A ladder of bounds on the lowest ¹Ag, ³B₃u and ¹B₃u levels of Li₂H₂⁶⁺ (square, R = 2 bohr)

Two electrons move in the continuum around fixed nuclei: Li(1), H(1), Li(2) and H(2) go round a square of side R, where R = 2. In atomic units Ĥ = h₁ + h₂ + 1/r₁₂, with h = −∇²/2 − 3/r_Li(1) − 1/r_H(1) − 3/r_Li(2) − 1/r_H(2). Energies omit the nuclear repulsion, 4·3/2 + 1/2.828 + 9/2.828 ≈ 9.536. The point group is D2h, with Li(1) at (1.41, 0, 0), H(1) at (0, 1.41, 0), Li(2) at (−1.41, 0, 0) and H(2) at (0, −1.41, 0). In each of the sectors ¹Ag (totally symmetric), ³B₃u (transforming like x) and ¹B₃u, the levels are E₀ ≤ E₁ ≤ …, with each multiplet counted once. Enclose E₀.

Bounds are rounded outwards (lower ones and ρ down, upper ones up). Percentage gaps come from the printed numbers.

The simplest bound unites the centres. With the hydrogen-like g_A = −∇²/2 − 8/r_A, h = (3/8)g_Li(1) + (1/8)g_H(1) + (3/8)g_Li(2) + (1/8)g_H(2), so dropping the repulsion and filling each g's shells gives at least −64 for singlets (1s²) and −40 for triplets (1s 2s). The states of h below −1.62 are counted by the eigenvalues above 1 of its Birman–Schwinger kernel. Expanding that in 2024 Sturmians, with a bound on the rest, shows that eigenvalue number 25 is at most 0.993, so there are only 24: 6×ag + 4×b₃u + 4×b₂u + 4×b₁u + 2×b₁g + 2×b₂g + b₃g + au. Gaussian orbitals |i⟩ approximate those, and 2×b₃u + 2×ag + b₂u + b₁u + b₁g + b₂g more allow for correlation. Bounds on their residuals prove h ≥ Σ eᵢ|i⟩⟨i| − 1.62(1 − P), where P projects on all 32. These are the main ones used below, with their radius about the centre of charge, their mean inverse distance from each kind of centre (which shows where they sit) and their e:

orbital | √⟨r²⟩ | ⟨1/r_Li(1)⟩ | ⟨1/r_H(1)⟩ | e
1ag | 1.48 | 1.65 | 0.51 | −6.598
1b₃u | 1.50 | 1.69 | 0.51 | −6.564
2ag | 1.31 | 0.72 | 0.77 | −4.048
3ag | 2.2 | 0.54 | 0.58 | −2.860
2b₃u | 2.4 | 0.62 | 0.44 | −2.644

¹Ag has 8·9/2 (ag⊗ag) + 6·7/2 (b₃u⊗b₃u) + 5·6/2 (b₂u⊗b₂u) + 5·6/2 (b₁u⊗b₁u) + 3·4/2 (b₁g⊗b₁g) + 3·4/2 (b₂g⊗b₂g) + 1·2/2 (b₃g⊗b₃g) + 1·2/2 (au⊗au) = 101 configurations. ³B₃u has 8·6 (ag⊗b₃u) + 5·3 (b₂u⊗b₁g) + 5·3 (b₁u⊗b₂g) + 1·1 (b₃g⊗au) = 79 configurations. ¹B₃u has 8·6 (ag⊗b₃u) + 5·3 (b₂u⊗b₁g) + 5·3 (b₁u⊗b₂g) + 1·1 (b₃g⊗au) = 79 configurations. Without repulsion a configuration has its bare energy, the sum of its e. A state with an electron outside P is only known to lie above −6.598 − 1.62 = −8.218, a ceiling on every bound from these orbitals. Bazley's projection restores part of the repulsion: by Cauchy–Schwarz, 1/r₁₂ is at least the operator that is (Q r₁₂ Q)⁻¹ on a set Q of configurations and 0 elsewhere, so that replacement lowers every level.

Alone in Q, a configuration is lifted by 1/⟨r₁₂⟩, which is less than its true ⟨1/r₁₂⟩, while the others stay at their bare energies. The lowest few are:

sector | configuration | bare | ⟨r₁₂⟩ | bare + 1/⟨r₁₂⟩ | ⟨1/r₁₂⟩
¹Ag | (1ag)² | −6.598 − 6.598 = −13.196 | 1.775 | −12.63 | 1.10
¹Ag | (1b₃u)² | −6.564 − 6.564 = −13.128 | 1.785 | −12.57 | 1.13
¹Ag | 1ag 2ag | −6.598 − 4.048 = −10.646 | 1.825 | −10.10 | 0.730
¹Ag | 1ag 3ag | −6.598 − 2.860 = −9.458 | 2.411 | −9.04 | 0.557
³B₃u | 1ag 1b₃u | −6.598 − 6.564 = −13.162 | 2.822 | −12.81 | 0.366
³B₃u | 1b₃u 2ag | −6.564 − 4.048 = −10.612 | 1.911 | −10.09 | 0.607
³B₃u | 1b₃u 3ag | −6.564 − 2.860 = −9.424 | 2.450 | −9.02 | 0.508
³B₃u | 1ag 2b₃u | −6.598 − 2.644 = −9.242 | 2.590 | −8.86 | 0.486
¹B₃u | 1ag 1b₃u | −6.598 − 6.564 = −13.162 | 0.7381 | −11.81 | 1.86
¹B₃u | 1b₃u 2ag | −6.564 − 4.048 = −10.612 | 1.820 | −10.06 | 0.717
¹B₃u | 1b₃u 3ag | −6.564 − 2.860 = −9.424 | 2.422 | −9.01 | 0.549
¹B₃u | 1ag 2b₃u | −6.598 − 2.644 = −9.242 | 2.573 | −8.85 | 0.575

With Q made of all configurations of the lowest orbitals (36 s in all), each sector's first two levels are bounded as follows:

orbitals | size of Q in ¹Ag | E₀ ≥ | E₁ ≥ | size of Q in ³B₃u | E₀ ≥ | E₁ ≥ | size of Q in ¹B₃u | E₀ ≥ | E₁ ≥
1 | 1 | −13.128 | −12.633 | 0 | −13.162 | −10.612 | 0 | −13.162 | −10.612
2 | 2 | −12.809 | −11.806 | 1 | −12.808 | −10.612 | 1 | −11.808 | −10.612
3 | 4 | −12.807 | −11.784 | 2 | −12.805 | −10.083 | 2 | −11.787 | −10.040
4 | 5 | −12.806 | −11.783 | 2 | −12.805 | −10.083 | 2 | −11.787 | −10.040
6 | 7 | −12.806 | −11.781 | 3 | −12.805 | −10.082 | 3 | −11.785 | −10.039
9 | 13 | −12.804 | −11.757 | 8 | −12.803 | −10.077 | 8 | −11.761 | −10.031
13 | 23 | −12.802 | −11.744 | 15 | −12.801 | −10.055 | 15 | −11.746 | −10.004
24 | 59 | −12.802 | −11.734 | 41 | −12.801 | −10.051 | 41 | −11.736 | −9.997
28 | 82 | −12.800 | −11.670 | 61 | −12.799 | −10.042 | 61 | −11.675 | −9.977
32 | 101 | −12.800 | −11.630 | 79 | −12.799 | −10.040 | 79 | −11.632 | −9.974

For a normalized ψ of K symmetrized correlated Gaussians, λ = ⟨Ĥ⟩ is an upper bound and r = (Ĥ − λ)ψ is the residual. If λ < ρ ≤ E₁, then (Ĥ − E₀)(Ĥ − ρ) ≥ 0, which gives Temple's E₀ ≥ λ − ‖r‖²/(ρ − λ). Even with half its kinetic energy, h is certified to stay above −13.9. So with T the electrons' kinetic energy and any s > 0, Ĥ + c ≥ (T + s)/2 for c = 27.8 + s/2. Dividing the product by Ĥ + c discounts the residual's short wavelengths, and gives the weighted bound E₀ ≥ λ − μ(ρ + c)/(ρ − λ) for a certified μ ≥ 2⟨r|(T + s)⁻¹|r⟩. Both norms are rounded up far enough to cover the rounding of λ.

¹Ag has ρ = −11.63, s = 5 and c = 30.3:

K | λ | ‖r‖² | μ | Temple's bound | weighted bound | seconds
2 | −12.592 | 43.5 | 0.427 | −57.9 | −20.879 | 0.2
4 | −12.744 | 29.2 | 0.108 | −39.0 | −14.555 | 0.4
8 | −12.786 | 9.55 | 0.00864 | −21.05 | −12.926 | 0.8
16 | −12.7901 | 4.53 | 0.00146 | −16.70 | −12.8136 | 1.8
32 | −12.79080 | 2.13 | 0.000167 | −14.63 | −12.79349 | 4.6
64 | −12.790872 | 0.820 | 1.37×10⁻⁵ | −13.498 | −12.791093 | 14
128 | −12.7908773 | 0.422 | 1.37×10⁻⁶ | −13.155 | −12.7908994 | 50

In the last row ρ − λ = 1.1608773, so the weighted bound subtracts 1.37×10⁻⁶·18.67/1.1608773 ≤ 0.0000221.

³B₃u has ρ = −10.04, s = 10 and c = 32.8:

K | λ | ‖r‖² | μ | Temple's bound | weighted bound | seconds
2 | −12.592 | 43.5 | 0.392 | −29.7 | −16.089 | 0.2
4 | −12.743 | 29.2 | 0.101 | −23.6 | −13.594 | 0.4
8 | −12.7860 | 9.44 | 0.00754 | −16.23 | −12.8485 | 0.9
16 | −12.78940 | 4.43 | 0.000929 | −14.41 | −12.79710 | 2.1
32 | −12.789789 | 1.65 | 9.24×10⁻⁵ | −13.390 | −12.790554 | 4.9
64 | −12.7898272 | 0.721 | 6.76×10⁻⁶ | −13.053 | −12.7898832 | 15
128 | −12.78982957 | 0.390 | 8.27×10⁻⁷ | −12.932 | −12.78983642 | 51

In the last row ρ − λ = 2.74982957, so the weighted bound subtracts 8.27×10⁻⁷·22.76/2.74982957 ≤ 0.00000685.

¹B₃u has ρ = −9.974, s = 10 and c = 32.8:

K | λ | ‖r‖² | μ | Temple's bound | weighted bound | seconds
2 | −11.253 | 35.4 | 0.369 | −39.0 | −17.839 | 0.2
4 | −11.407 | 23.1 | 0.105 | −27.6 | −13.080 | 0.4
8 | −11.450 | 12.8 | 0.0202 | −20.13 | −11.763 | 0.8
16 | −11.4607 | 7.29 | 0.00421 | −16.37 | −11.5254 | 1.9
32 | −11.4626 | 2.87 | 0.000696 | −13.40 | −11.4733 | 4.2
64 | −11.462908 | 1.06 | 5.83×10⁻⁵ | −12.175 | −11.463802 | 14
128 | −11.4629311 | 0.427 | 4.74×10⁻⁶ | −11.750 | −11.4630038 | 48

In the last row ρ − λ = 1.4889311, so the weighted bound subtracts 4.74×10⁻⁶·22.826/1.4889311 ≤ 0.0000727.

Here are the lower bounds together. In brackets is each one's gap to the best upper bound, relative to the ionization energy (the ion's ground energy, from a separate trial function, less this level's upper bound: −6.594 + 12.790 = 6.196 for ¹Ag, −6.594 + 12.789 = 6.195 for ³B₃u, −6.594 + 11.462 = 4.868 for ¹B₃u).

method | ¹Ag | ³B₃u | ¹B₃u
united centres | −64 (826%) | −40 (439%) | −64 (1079%)
bare | −13.196 (6.5%) | −13.162 (6.0%) | −13.162 (35%)
Bazley, one configuration | −13.128 (5.4%) | −12.808 (0.29%) | −11.808 (7.1%)
Bazley, 32 orbitals | −12.800 (0.15%) | −12.799 (0.15%) | −11.632 (3.5%)
Temple | −13.155 (5.9%) | −12.932 (2.3%) | −11.750 (5.9%)
weighted | −12.7908994 (0.00036%) | −12.78983642 (0.00011%) | −11.4630038 (0.0015%)
E₀ ∈ | [−12.7908994, −12.7908773] | [−12.78983642, −12.78982957] | [−11.4630038, −11.4629311]

³B₃u − ¹Ag is in [0.00104088, 0.00106983], and the first row whose bound on ³B₃u proves that order is "weighted". ¹B₃u − ¹Ag is in [1.3278735, 1.3279683], and the first row whose bound on ¹B₃u proves that order is "Bazley, one configuration". Adding at least 9.535 for the centres puts ¹Ag above −3.256, at least 5.744 above separated ground-state Li²⁺ + Li²⁺ + H⁺ + H⁺ (−9/2 − 9/2 = −9). Adding at least 9.535 for the centres puts ³B₃u above −3.255, at least 5.745 above separated ground-state Li²⁺ + Li²⁺ + H⁺ + H⁺. The lowest triplet is ³B₃u, as the same methods give ³Ag ≥ −10.075, ³B₂u ≥ −9.811, ³B₁g ≥ −9.775 and at least −9.391 in every other sector. The last trial functions have these means, which are not bounds (Σ runs over the electrons, and equivalent centres are averaged):

state | kinetic energy | r₁₂ | 1/r₁₂ | Σ1/r_Li(1) | Σ1/r_H(1)
¹Ag | 8.918 | 2.84 | 0.364 | 3.341 | 1.014
³B₃u | 8.932 | 2.84 | 0.363 | 3.343 | 1.014
¹B₃u | 7.101 | 0.897 | 1.522 | 3.003 | 1.035